Onsager's lower bound for Bi³⁵⁺

Bi³⁵⁺ (cadmium-like bismuth) has 48 electrons and a fixed nucleus, with H = Σᵢ(−½∇ᵢ² − 83/rᵢ) + W (continuum, nonrelativistic, atomic units), where W sums 1/rᵢⱼ over 1128 pairs. Bound its lowest energy E by replacing W with a one-electron potential.

Bounds are rounded outwards (lower ones down, upper ones up). Gaps and percentages come from the printed numbers.

The Hartree–Fock determinant [Kr] 4d¹⁰ 4f² ³H gives E ≤ −19428. Its repulsion, 4827, is a spherical Hartree energy of 5140 less X = 313 for exchange and self-interaction. Dropping W leaves hydrogenic shells with 2, 8, 18 and 20 electrons, so E ≥ −83²(2/2 + 8/8 + 18/18 + 20/32) ≥ −24973.

Smear each electron into a unit cloud ∝ exp(−|x − xᵢ|²/s²). By Newton's theorem two clouds repel by at most 1/rᵢⱼ, and the 48 clouds minus any screening charge σ have positive Coulomb energy, a square that we drop. If σ is a sum of Gaussians with charges q and radii a,

W ≥ Σᵢu(rᵢ) − D,  u(r) = Σq erf(r/√(a² + s²))/r − 1/(√(2π)s),  D = ΣΣqq′/√(π(a² + a′²)).

The electrons are now independent, so E is at least the sum of the 48 lowest levels of −½∇² − 83/r + u, less D. One Gaussian, with q = 41.4, a = 0.15 and s = 0.045, makes u = 41.4 erf(r/√0.024525)/r − 1/(0.045√(2π)) and D = 41.4²/(0.15√(2π)) ≤ 4558.48. Sturm counts bound the levels from below, per electron: 1s² −3156.82, 2s² −594.25, 2p⁶ −588.16, 3s² −180.79, 3p⁶ −173.15, 3d¹⁰ −155.65, 4s² −88.38, 4p⁶ −84.75, 4d¹⁰ −77.13, 4f² −65.38, so E ≥ −15575.40 − 4558.48 ≥ −20134.

Mean radii run from 0.018 to 0.39, so let each electron take, at each r, the allowed s that makes u largest. Each row refits the parameters (the first four rows start from the later ones), and its gap is measured from −19428.

Gaussians in σ | total charge | allowed widths | E ≥ | gap | gap/X | seconds
1 | 41.4 | 0.045 | −20134 | 706 | 2.26 | 1
3 | 48.1 | 0.039 | −19956 | 528 | 1.69 | 1
4 | 47.9 | 0.025, 0.071 | −19805 | 377 | 1.20 | 1
4 | 48.22 | 0.02, 0.044, 0.1 | −19763 | 335 | 1.07 | 2
1 | 40.4 | all | −19994 | 566 | 1.81 | 0.7
2 | 46.3 | all | −19751 | 323 | 1.03 | 1
3 | 47.7 | all | −19727 | 299 | 0.955 | 2
4 | 47.8 | all | −19725 | 297 | 0.949 | 4

Of the first row's gap, more Gaussians alone remove 25%, free widths alone 20%, and both 58%.

With the single width 0.039, (q, a) = (5.1, 0.049), (16.2, 0.11), (26.8, 0.31) gives D ≤ 4842.80 and, per electron, the lower bounds 1s² −3114.37, 2s² −576.50, 2p⁶ −564.71, 3s² −179.54, 3p⁶ −171.63, 3d¹⁰ −153.97, 4s² −79.51, 4p⁶ −75.81, 4d¹⁰ −68.33, 4f² −58.50, so E ≥ −15112.74 − 4842.80 ≥ −19956.

The last row's (q, a) = (1.6, 0.017), (5.5, 0.049), (15.5, 0.12), (25.2, 0.32) gives D ≤ 4975.97 (the unrounded sum of self-energies near 60.1, 246, 799, 792 and cross terms near 191, 231, 142, 742, 483, 1290). At a few radii, with one term for each Gaussian and the smeared electron's self-energy last, adding the terms as rounded:

r | best s | u(r) | screened charge 83 − ru
0.01 | 0.012 | 81 + 121 + 145 + 89 − 33 = 403 | 79.0
0.02 | 0.015 | 63 + 115 + 143 + 89 − 27 = 383 | 75.3
0.05 | 0.024 | 31.5 + 88.6 + 135.3 + 87.9 − 16.6 = 326.7 | 66.7
0.1 | 0.038 | 16.0 + 53.8 + 114.5 + 85.5 − 10.5 = 259.3 | 57.1
0.2 | 0.066 | 8.0 + 27.5 + 74.5 + 77.3 − 6.0 = 181.3 | 46.7
0.5 | 0.16 | 3.20 + 11.00 + 30.99 + 47.98 − 2.49 = 90.68 | 37.7
1 | 0.41 | 1.60 + 5.50 + 15.49 + 25.04 − 0.97 = 46.66 | 36.3

Its lowest levels, beside those of the bare nucleus:

subshell | electrons | −83²/2n² | level ≥ | running sum
1s | 2 | −3445 | −3058.13 | −6116.26
2s | 2 | −861 | −565.71 | −7247.68
2p | 6 | −861 | −548.80 | −10540.48
3s | 2 | −383 | −176.48 | −10893.44
3p | 6 | −383 | −168.21 | −11902.70
3d | 10 | −383 | −152.38 | −13426.50
4s | 2 | −215 | −74.62 | −13575.74
4p | 6 | −215 | −70.84 | −14000.78
4d | 10 | −215 | −63.82 | −14638.98
4f | 2 | −215 | −54.75 | −14748.48

So E ≥ −14748.48 − 4975.97 ≥ −19725, and the gap of 297 is 1.5% of the upper bound's size and 6.2% of the repulsion. Deleting each Gaussian in turn, without refitting, costs 60, 296, 953 and 847.

Evaluating each step in the determinant splits the gap (uncertified):

source | first row | last row
smearing | 306.2 | 130.5
square: clouds about their spherical mean | 222.2 | 162.7
square: that mean minus σ | 158.2 | 0.2
the rest: orbital relaxation, mesh and rounding | 19.4 | 3.6

The hole energy, u minus the potential of σ, stands in for exchange. Per electron:

orbital | ⟨r⟩ | s there | exchange | hole energy | ratio
1s | 0.018 | 0.014 | −29.1 | −44.4 | 1.5
2s | 0.077 | 0.031 | −12.1 | −21.0 | 1.7
2p | 0.065 | 0.028 | −12.0 | −23.3 | 1.9
3s | 0.19 | 0.063 | −5.95 | −10.8 | 1.8
3p | 0.18 | 0.060 | −5.81 | −11.4 | 2.0
3d | 0.16 | 0.054 | −5.66 | −12.2 | 2.2
4s | 0.39 | 0.12 | −3.09 | −5.72 | 1.9
4p | 0.39 | 0.12 | −2.92 | −5.82 | 2.0
4d | 0.38 | 0.12 | −2.57 | −5.87 | 2.3
4f | 0.35 | 0.11 | −2.57 | −5.84 | 2.3

Summed over the determinant's electrons, hole energies overshoot exchange by 31, 86, 109 and 62 in shells n = 1, 2, 3 and 4. The gap is 5.6 times the 4f orbital's binding energy, 52.6, far too coarse for ionization energies.